Inner projections for two electrons on a ring

Two spin-polarized electrons on a ring have H = ½(p₁² + p₂²) + V, with V = 3/r along the chord r, for unit radius. For a radius of 3 bohr the energy is E/9 hartree. E is the second level with total angular momentum 0.

Bounds are rounded outwards (lower ones down, upper ones up). Gaps come from the printed numbers.

Write the state as f(r) times the free state with momenta −1 and 1. On f, H = 1 + K + V, and means ⟨…⟩ have the weight r²(4 − r²)^(1/2) on [0, 2]. Here Krᵏ = ¼k(k + 4) rᵏ − k(k + 1) rᵏ⁻², so Kr = −2/r + (5/4)r and Kr² = −6 + 3r². Its levels are 0, 3, 8, 15, … ⟨Krᵏ⟩ = 0 and ⟨r⟩ = μ = (64/15)/π ≈ 1.358122 give ⟨r⁻¹⟩ = (5/8)μ, ⟨r²⟩ = 2, ⟨r³⟩ = (16/7)μ, ⟨r⁴⟩ = 5 and ⟨r⁵⟩ = (128/21)μ.

Schwarz's inequality gives V ≥ |g⟩⟨g|/⟨g²/V⟩ for any g. Choosing g = (K − ε)f makes this weaker repulsion solvable: it lifts as many of K's levels above ε as the quadratic form G = ⟨fg⟩ + ⟨g²/V⟩ has negative directions. Try f = 1 − (1/2)r², with Kf = 3 − (3/2)r² and 1/V = r/3:
⟨f²⟩ = ⟨1 − r² + (1/4)r⁴⟩ = 1 − 2 + 5/4 = 1/4
⟨rf²⟩ = ⟨r − r³ + (1/4)r⁵⟩ = μ − (16/7)μ + (32/21)μ = (5/21)μ.
So G ≈ 0.10779(ε − 3)² − 0.25000(ε − 3), negative from 3.000 to 5.319. Hence E − 1 ≥ 5.319.

At ε = 5.887, one of two levels must be lifted:
f = 1 + 2.75r − 2.23r²
g = −5.5/r + 7.493 − 12.75175r + 6.43801r²
⟨fg⟩ ≈ ⟨−5.5/r − 7.632 + 20.119r − 45.338693r² + 46.14093r³ − 14.356762r⁴⟩ ≈ −4.20335
⟨g²/V⟩ ≈ ⟨10.083333/r − 27.474333 + 65.471433r − 87.305279r² + 86.362382r³ − 54.730596r⁴ + 13.815991r⁵⟩ ≈ 4.20214.
G ≈ −0.00121 < 0, so E − 1 ≥ 5.887. Bazley's projection on 2, 3, 4, 8 and 16 of K's eigenfunctions gives 5.696, 5.875, 5.914, 5.9469 and 5.9544.

Building f from the first n of 1, r, r², …, with Rayleigh–Ritz in the same, encloses E − 1. Gaps are relative to V's shift of this level, about 2.96.
n | lower | upper | gap | time
3 | 5.88 | 6.00 | 4.1% | 10 ms
4 | 5.95663 | 5.95682 | 0.0064% | 10 ms
6 | 5.9567861775 | 5.9567861848 | 2.5×10⁻⁷% | 20 ms
So 6.9567861775 ≤ E ≤ 6.9567861848.